A stack of four layers of electrons and holes

Fermions with the Coulomb interaction fill parallel planes, each with density 1/(πr_s²) and a neutralizing background in that plane, with no tunnelling. In Hartree units, we bound the ground-state energy per particle, ε, for d = 1, 2 and 4.

Layer | Height z | Charge | r_s | Flavours | Principal masses
1 | 0 | −1 | 1.5 | 1 | 2
2 | d | −1 | 2 | 2 | 1, 5
3 | 2d | −1 | 2 | 4 | 5
4 | 3d | 1 | 2 | 2 | 1

Bounds on ε are rounded outwards (lower ones down, upper ones up). Gaps and the trial's gain come from the printed numbers.

A layer with ν flavours has kinetic energy at least t = 1/(ν m r_s²), and its Fermi sea has the exchange energy −8/(3π√ν r_s), with m the masses' geometric mean and exchange reduced by the ellipse. From above, each layer is independently a sea, a polarized sea or a crystal (a polarized determinant of Gaussians on a triangular lattice). Let x be its share of the particles.

Layer | Share x | t | Exchange | Best state | Kinetic | Potential
1 | 16/43 | 0.2222 | −0.566 | sea | 0.2222 | −0.5659
2 | 9/43 | 0.0559 | −0.288 | polarized | 0.1118 | −0.4078
3 | 9/43 | 0.0125 | −0.212 | crystal | 0.0866 | −0.4871
4 | 9/43 | 0.1250 | −0.300 | sea | 0.1250 | −0.3001
So Σxt = 0.1232 and ε ≤ −0.310.

From below (Onsager, Lieb–Narnhofer), smear each charge of layer i, and its background, over a ball of radius Rᵢ, and let zᵢⱼ be the layers' distances. By Newton's theorem that can only lower repulsion, and leaves attraction alone if Rᵢ + Rⱼ ≤ zᵢⱼ. The smeared energy is positive, once the self-energies 3x/(5R) are added. A sheet's potential is −2πn|z|, so unsmearing the backgrounds costs xᵢ⟨|zᵢⱼ + h − h′| − zᵢⱼ⟩/r_s,j² for each ordered pair of layers, h and h′ being heights in their balls. Within a layer that's 18xR/(35r_s²). For hollow shells 3/5 and 18/35 become 1/2 and 2/3.

d = 1 | 1 | 2 | 3 | 4
R | 1.42 | 1.4 | 0.5 | 0.5
R/r_s | 0.95 | 0.70 | 0.25 | 0.25
self-energy | 0.1572 | 0.0897 | 0.2512 | 0.2512
own background | 0.1208 | 0.0377 | 0.0135 | 0.0135
Opposite charges about touch for 3–4 (0.5 + 0.5 ≤ 1). The overlap 1–2 (1.42 + 1.4 > 1) costs 0.0215 and 2–3 (1.4 + 0.5 > 1) costs 0.0029. So ε ≥ 0.1232 − 0.7493 − 0.1855 − 0.0244, which certifies −0.836.

d = 2 | 1 | 2 | 3 | 4
R | 1.55 | 1.85 | 1 | 1
R/r_s | 1.0 | 0.93 | 0.50 | 0.50
self-energy | 0.1440 | 0.0679 | 0.1256 | 0.1256
own background | 0.1318 | 0.0498 | 0.0269 | 0.0269
Opposite charges about touch for 3–4 (1 + 1 ≤ 2). The overlap 1–2 (1.55 + 1.85 > 2) costs 0.0034 and 2–3 (1.85 + 1 > 2) costs 0.0004. So ε ≥ 0.1232 − 0.4631 − 0.2354 − 0.0038, which certifies −0.580.

d = 4 | 1 | 2 | 3 | 4
R | 1.62 | 2.16 | 2 | 2
R/r_s | 1.1 | 1.1 | 1.0 | 1.0
self-energy | 0.1378 | 0.0581 | 0.0628 | 0.0628
own background | 0.1378 | 0.0581 | 0.0538 | 0.0538
Opposite charges about touch for 3–4 (2 + 2 ≤ 4). The overlap 2–3 costs less than 0.0001. So ε ≥ 0.1232 − 0.3215 − 0.3035 − 0.0001, which certifies −0.502.

ε ≥ | d = 1 | d = 2 | d = 4
equal shells | −0.985 (R = 0.5) | −0.592 (R = 1) | −0.533 (R = 1.53)
unequal shells | −0.780 | −0.569 | −0.526
unequal balls | −0.836 | −0.580 | −0.502
best gap/0.433, the trial's gain over Σxt | 109% | 60% | 44%